Frustrating spins 7/2 on an edge-capped tetrahedron

All 5 sites have spin s = 7/2. H = Σ J Sᵢ·Sⱼ over 8 bonds:
J = 1 on 1–2, 1–3, 1–4, 2–5
J = x on 1–5, 2–3, 2–4, 3–4
As x rises from 0, bound the first point x* at which the ground state's total spin changes.

Bounds are rounded outwards (lower ones down, upper ones up), and the intercepts and slopes of the states' lines are rounded up. Percentages come from the printed bounds.

Write H = A + xB. For x ≤ 0, Lieb–Mattis applies to the sublattices {1,5} and {2,3,4}, of spins 2×7/2 = 7 and 3×7/2 = 21/2, so S = 7/2. Let E be the lowest energy with S = 7/2, and F that of the other 17 sectors. Certified diagonalization (0.1 s) gives, at x = 0:
S | multiplets | energy ≥ | slope ⟨B⟩ ≤
1/2 | 80 | −44.055 | 19.865
3/2 | 154 | −47.485 | 28.096
5/2 | 216 | −50.929 | 37.346
7/2 | 260 | −54.384 | 47.609
9/2 | 280 | −52.996 | 45.067
11/2 | 280 | −51.149 | 42.315
13/2 | 264 | −48.728 | 39.689
The 11 sectors left out have energy ≥ −45.591.

Split B into solvable pieces, with S(…) summing spins:
  0.5 S(2,3,4)² ≥ 0.5×(1/2)×(3/2) = 0.375
  S₁·S₅ ≥ −(7/2)×(7/2 + 1) = −15.75
Subtract the squares' s(s+1) terms, 1.5×15.75 = 23.625. So B ≥ 0.375 − 15.75 − 23.625 = −39. By Weyl, F ≥ −52.996 − 39x while E's state at x = 0 gives E ≤ −54.383 + 47.609x, so x* ≥ 1.387/86.609 ≥ 0.0160.

E and F are concave, so they lie above their chords and below their states' lines ⟨A⟩ + x⟨B⟩. The spin holds while one of E's lines is under F's chords, and has changed once one of F's lines is under E's chords. A coarse scan first finds the spin changed at x = 1.5, so start there.
x = 1.5: E ≥ −70.308 with line −26.707 − 29.067x, and F ≥ −72.336 (S = 3/2) with line −19.603 − 35.154x.
  −54.383 + 47.609x minus F's chord is −1.387 at 0 and 89.3665 at 1.5, so x* ≥ 1.5×1.387/90.7535 ≥ 0.022.
  −19.603 − 35.154x minus E's chord is 34.781 at 0 and −2.026 at 1.5, so x* ≤ 1.5×34.781/36.807 ≤ 1.42.
x = 1: E ≥ −56.001 with line −27.999 − 27.999x, and F ≥ −56.001 (S = 5/2) with line −24.499 − 31.499x.
  −54.383 + 47.609x minus F's chord is −1.387 at 0 and 49.227 at 1, so x* ≥ 1×1.387/50.614 ≥ 0.027.
  −24.499 − 31.499x minus E's chord is 0.003 at 1 and −1.4395 at 1.5, so x* ≤ 1 + 0.5×0.003/1.4425 ≤ 1.01.
x = 0.5: E ≥ −42.829 with line −31.478 − 22.699x, and F ≥ −41.967 (S = 9/2) with line −35.271 − 13.389x.
  −54.383 + 47.609x minus F's chord is −1.387 at 0 and 11.3885 at 0.5, so x* ≥ 0.5×1.387/12.7755 ≥ 0.054.
x = 0.3: E ≥ −41.115 with line −49.905 + 29.304x, and F ≥ −41.458 (S = 9/2) with line −47.067 + 18.701x.
  −54.383 + 47.609x minus F's chord is −1.387 at 0 and 1.3577 at 0.3, so x* ≥ 0.3×1.387/2.7447 ≥ 0.15.
  −47.067 + 18.701x minus E's chord is 7.317 at 0 and −0.3417 at 0.3, so x* ≤ 0.3×7.317/7.6587 ≤ 0.29.
x = 0.2: E ≥ −45.0813 with line −53.9571 + 44.3795x, and F ≥ −44.4908 (S = 9/2) with line −52.0616 + 37.8548x.
  [0, 0.2] is safe: at worst, at 0.2, −45.081 < −44.491.
  −53.9571 + 44.3795x minus F's chord is −0.5904 at 0.2 and 0.81475 at 0.3, so x* ≥ 0.2 + 0.1×0.5904/1.40515 ≥ 0.242.
  −47.067 + 18.701x minus E's chord is 1.7545 at 0.2 and −0.3417 at 0.3, so x* ≤ 0.2 + 0.1×1.7545/2.0962 ≤ 0.284.
x = 0.26: E ≥ −42.5323 with line −52.8417 + 39.652x, and F ≥ −42.4349 (S = 9/2) with line −50.0907 + 29.4457x.
  [0.2, 0.26] is safe: at worst, at 0.26, −42.532 < −42.435.
  −52.8417 + 39.652x minus F's chord is −0.09728 at 0.26 and 0.5119 at 0.3, so x* ≥ 0.26 + 0.04×0.09728/0.60918 ≥ 0.2663.
  −50.0907 + 29.4457x minus E's chord is 0.097482 at 0.26 and −0.14199 at 0.3, so x* ≤ 0.26 + 0.04×0.097482/0.239472 ≤ 0.2763.
x = 0.28: E ≥ −41.7733 with line −51.8294 + 35.9151x, and F ≥ −41.8923 (S = 9/2) with line −48.7838 + 24.6128x.
  −52.8417 + 39.652x minus F's chord is −0.09728 at 0.26 and 0.15316 at 0.28, so x* ≥ 0.26 + 0.02×0.09728/0.25044 ≥ 0.2677.
  −48.7838 + 24.6128x minus E's chord is 0.147828 at 0.26 and −0.118916 at 0.28, so x* ≤ 0.26 + 0.02×0.147828/0.266744 ≤ 0.2711.

So 0.2677 ≤ x* ≤ 0.2711. The width is 1.3% of the lower end, and Weyl's bound reached 6.0% of that end. To first order in x, S = 5/2 would cross at (−50.929 + 54.384)/(47.609 − 37.346) ≈ 0.337. Classical spins start to cant near 0.250. Further diagonalization finds a ground state with S = 9/2 at x = 0.272; S = 7/2 at x = 0.5; S = 5/2 or 7/2 (tied to rounding) at x = 1; S = 3/2 at x = 1.5 and 2; S = 1/2 at x = 3, 5 and 10.